He₂³⁺ at a bond length of 1.5 in a magnetic field of 10, m = −1: finding a lower bound with a short, complete proof

An electron moves around two fixed nuclei on the z axis: A, of charge 2, at z = −0.75, and B, of charge 2, at z = 0.75. Its distances are a from A, b from B and ρ from the axis. A magnetic field of strength 10 is parallel to z. In the symmetric gauge, and with spin left out, it adds 10²/8 times the squared distance from the axis, and 10/2 times the angular momentum about it. E is the lowest level with angular momentum −1 about the z axis. In atomic units, without the constant Coulomb energy between A and B,
  H = −∇²/2 + V, with V = −2/a − 2/b − 5 + 25ρ²/2.
A large variational calculation gives a computed E, which guides the searches but is not used in the proofs. The task is to prove a lower bound without a basis set, and to find an upper bound.

Use the prolate spheroidal coordinates λ = 2(a + b)/3 and μ = 2(a − b)/3, and let p = λ² − μ², so that λ ≥ 1, −1 ≤ μ ≤ 1 and V = 225(1 − μ²)(λ² − 1)/32 − 5 − 16λ/(3p). The lowest state is unique and has no nodes beyond those that its symmetry forces, so it is χ times a function of λ and μ that is even in μ, where χ = x − iy. As ∇²χ = 0, ∇²(χf) = χΔf, where Δf = ∇²f + 2∇χ·∇f/χ. Then
  |∇λ|² = 16(λ² − 1)/(9p), |∇μ|² = 16(1 − μ²)/(9p), ∇λ·∇μ = 0, Δλ = 64λ/(9p), Δμ = −64μ/(9p).

The local energy of φ = χ exp(−S) is
  W = Hφ/φ = V + ΔS/2 − |∇S|²/2.
For any state ψ of this form, integration by parts gives ⟨ψ|H − W|ψ⟩ = ∫|∇ψ − ψ∇φ/φ|²/2 ≥ 0, so E ≥ inf W (Barta's inequality). Here S must be finite inside the region. It may have cusps, but no kink across a surface, which would add a delta function to W. To be checked by hand, the proof must be short, so allow at most 30 terms in the numerator of W minus a constant, as one fraction in λ and μ. Limits are for ε → 0⁺. Proved bounds are rounded outwards, the window comes from the printed bounds, and its percentage is rounded up.

A beam search adds simple terms to S one at a time, within that limit, with constants sized from the variational calculation. At each step it keeps up to three forms of S, judged by their gap to the computed E and the length of the numerator, and in all it tries about 350. The steps below retrace the start of the winning form, and show in hindsight that all but the last fall short of the final bound. Each new term is compared with others that are picked afterwards, from those that do clearly worse, or from the best few of those that are too long for the search.

Start with S = αλ, for which
  W = −8α²(λ² − 1)/(9p) + 225(1 − μ²)(λ² − 1)/32 − 5 + 16(2α − 3)λ/(9p).
A search over simple configurations finds one that bounds inf W from above.
  At λ = 1.5, μ = 1 (on the axis, 0.38 from B), W is W₁ = −8α²/9 + 64α/15 − 57/5.
So inf W ≤ W₁ = −157/25 − 8(5α − 12)²/225. Whatever the coefficients, that is at most −6.2.

Some candidates for a term βf, with all the coefficients optimized (computed):
  f | terms in the numerator | best β | inf W
  ln(1.3 − μ²) | 17 | 0.24 | −6.4
  ln(3 + λ + μ) + ln(3 + λ − μ) | 32 | 5.5 | −6.9
  λ²(1 − μ²) | 12 | 0.93 | −0.3
  1/λ | 12 | no gain (meaning under about 1% of what is left to gain)
  (1 − μ²)(λ² − 1)/(3 + λ)² | 31 | no gain
Another candidate within the limit, (1 − μ²)(λ² − 1), does better at this step. But the winning form has f = λ²(1 − μ²), for which Δf = −32(1 − 4λ² − μ²)/(9p), so that S = αλ + βλ²(1 − μ²) and
  W = 16β(1 − μ²)(λ² − 1)/(9p) + 225(1 − μ²)(λ² − 1)/32 − 5 + 16(2α − 3)λ/(9p) + 16βλ²(1 − μ²)/(3p) + 64βλ²μ²/(9p) − 32β²λ⁴μ²(1 − μ²)/(9p) − 8(α + 2βλ(1 − μ²))²(λ² − 1)/(9p).
A search over simple configurations finds a few that bound inf W from above.
  At λ = 1/ε + 1, μ = 1 (far away, on the axis, on the side of B), W tends to W₁ = −8α²/9 + 64β/9 − 5.
  At λ = 1.5, μ = 0.5 (0.75 from B), W is W₂ = −5α²/9 − 5αβ/2 − 9β²/2 + 8α/3 + 22β/3 − 1233/512.
  At λ = 1, μ = 0 (between A and B, in the midplane), W is W₃ = 32α/9 + 16β/3 − 31/3.
So inf W ≤ W₁/6 + W₂/2 + W₃/3 = −23α²/54 − 5αβ/4 − 9β²/4 + 68α/27 + 179β/27 − 50521/9216, which is concave. Whatever the coefficients, that is at most −0.14.

Some candidates for a term γf, with all the coefficients optimized (computed):
  f | terms in the numerator | best γ | inf W
  μ⁴ | 15 | 0.27 | −0.17
  1/λ² | 18 | no gain
  ln(1 + λ + μ) + ln(1 + λ − μ) | 32 | −0.41 | −0.28
  (1 − μ²)(λ² − 1) | 12 | 0.93 | 0.22
  λ² | 12 | no gain
  λ(1 − μ²)(λ² − 1)/(1 + λ) | 14 | 1.1 | 0.26
  μ²(1 − μ²)(λ² − 1)/λ | 33 | no gain
Another candidate within the limit, ln(2 + μ) + ln(2 − μ), does better at this step. But the winning form has f = λ(1 − μ²)(λ² − 1)/(1 + λ), for which Δf = −32(1 + λ − 4λ² − μ² + 3λμ²)/(9(λ² − μ²)), so that S = αλ + βλ²(1 − μ²) + γλ(1 − μ²)(λ² − 1)/(1 + λ).
The winning form has two more terms, (1 − μ²)(λ² − 1) and λμ⁴, which raise inf W to about 0.48 (computed). But no short proof is found beyond this step, so stop here.
This step's optimum has α ≈ 1.45, β ≈ 0.294 and γ ≈ 1.09. To leave room to round the coefficients, aim for E ≥ 0.2. No short proof of that is found, nor of E ≥ 0.1, so settle for E ≥ 0. The best bound proved along the way is E ≥ 0.45, with S = 9λ/8 + 5λ²(1 − μ²)/12 + 11λ(1 − μ²)(λ² − 1)/(24(1 + λ)) + 5(1 − μ²)(λ² − 1)/12 + λμ⁴/8, but its proof is not short enough to check by hand.

Round the coefficients to fractions one at a time, optimizing the rest again. Repeat with larger denominators, and keep the shortest proof found. With S = 3λ/2 + λ²(1 − μ²)/3 + λ(1 − μ²)(λ² − 1)/(1 + λ),
  ∂S/∂λ = 3/2 + 2λ(1 − μ²)/3 + (1 − μ²)(λ² − 1)/(1 + λ) + 2λ²(1 − μ²)/(1 + λ) − λ(1 − μ²)(λ² − 1)/(1 + λ)²
  ∂S/∂μ = −2λ²μ/3 − 2λμ(λ² − 1)/(1 + λ)
  ΔS = −32(4 − 6λ − 16λ² − 4μ² + 9λμ²)/(27(λ² − μ²))
Multiply W by D = 2592(λ² − μ²), which is positive, one part at a time:
  DV = −13824λ − 31185λ² + 31185μ² + 18225λ⁴ − 18225μ⁴ − 18225λ⁴μ² + 18225λ²μ⁴
  DΔS/2 = −6144 + 9216λ + 24576λ² + 6144μ² − 13824λμ²
  D|∇S|²/2 = 64(3 + 16λ + 6μ² − 16λμ²)²(λ² − 1) + 1024λ²μ²(1 − μ²)(4λ − 3)²
    = −576 − 6144λ − 15808λ² − 2304μ² + 6144λ³ − 6144λμ² + 16384λ⁴ + 44288λ²μ² − 2304μ⁴ − 18432λ³μ² + 12288λμ⁴ − 16384λ⁴μ² − 23296λ²μ⁴ + 12288λ³μ⁴
  N = DW = −5568 + 1536λ + 9199λ² + 39633μ² − 6144λ³ − 7680λμ² + 1841λ⁴ − 44288λ²μ² − 15921μ⁴ + 18432λ³μ² − 12288λμ⁴ − 1841λ⁴μ² + 41521λ²μ⁴ − 12288λ³μ⁴
Using the symmetry, put λ = 1 + v, with 0 ≤ μ ≤ 1 and v ≥ 0. Then
  N = 864 + 8866v + 4256μ² + 1813v² − 48324μ²v + 1220v³ + 1024μ⁴ − 38μ²v² + 1841v⁴ + 33890μ⁴v + 11068μ²v³ + 4657μ⁴v² − 1841μ²v⁴ − 12288μ⁴v³
    = 1000v(3 − 5μ²)² + 120(7μ² − 6v)² + 80(1 − μ⁴)(2 + 5v)(2 − 3v)² + 200(1 − μ²)(2 − 3v)²(5μ² + v² + 4μ²v) + (1 − μ²)(216μ² + 230μ²v + 20v³ + 41v⁴ + 1488μ²v³) + 224 + 186v + 40μ² + 53v² + 326μ²v + 1362μ²v² + 697μ⁴v²
In the final forms, every term is a product of squares and of factors that are nonnegative in the allowed ranges, so W ≥ 0 everywhere, and E ≥ 0.

For an upper bound, try ψ = χP exp(−S), with S = αλ and P a polynomial. With the parameters optimized (computed), a constant polynomial gives 1.334. Add up to three more terms, one at a time, for as long as each closes at least 5% of the gap to the computed E and leaves the working short.
For the first of them, eight candidates are tried. The best, and a few of those that do clearly worse, would give:
  (1 − μ²)(λ² − 1): 1.096
  λ³: 1.209
  μ²: 1.241
  λ²μ²: 1.053
Keep λ²μ².
The other seven are tried for the next term, and are listed in the same way:
  μ⁴: 1.018
  (1 − μ²)(λ² − 1): 0.912
  μ²: 0.889
  λ³: 0.919
Keep μ².
The other six are tried for the next term, and are listed in the same way:
  λ: 0.877
  μ⁴: 0.887
  λ³: 0.863
Keep λ³.

Take S = 4λ and P = 11 + 16λ²μ² − 16μ² − λ³. By the variational principle E ≤ ⟨WP² + |∇P|²/2⟩/⟨P²⟩, where ⟨X⟩ is the mean of X with weight |χ|² exp(−2S). Here
  W = V + ΔS/2 − |∇S|²/2 = 128/(9p) − 385/32 + 80λ/(9p) − 128λ²/(9p) + 225λ²/32 + 225μ²/32 − 225λ²μ²/32
  P² = 121 − 352μ² − 22λ³ + 352λ²μ² + 256μ⁴ + 32λ³μ² + λ⁶ − 512λ²μ⁴ − 32λ⁵μ² + 256λ⁴μ⁴
  |∇P|²/2 = (8192(μ² − μ⁴) + 8192λ²(μ⁴ − 2μ²) + 8λ⁴(1024μ² − 9) + 1536λ³μ² + 72λ⁶ − 1536λ⁵μ²)/(9p)
The volume element times |χ|² is proportional to (1 − μ²)(λ² − 1)(λ² − μ²), with μ from 0 to 1 and λ from 1 to ∞. Every integrand is then a polynomial times exp(−kλ), and the integrals Aₙ of λⁿ exp(−kλ) obey Aₙ = A₀ + nAₙ₋₁/k.
With the exact means, ⟨P²⟩ ≈ 127.0 and ⟨WP² + |∇P|²/2⟩ ≈ 110.0, which proves E ≤ 0.867.

Together, 0 ≤ E ≤ 0.867, a window of 0.867. The continuum for this symmetry starts at 5, so the state is bound, and the window is at most 21% of its binding energy.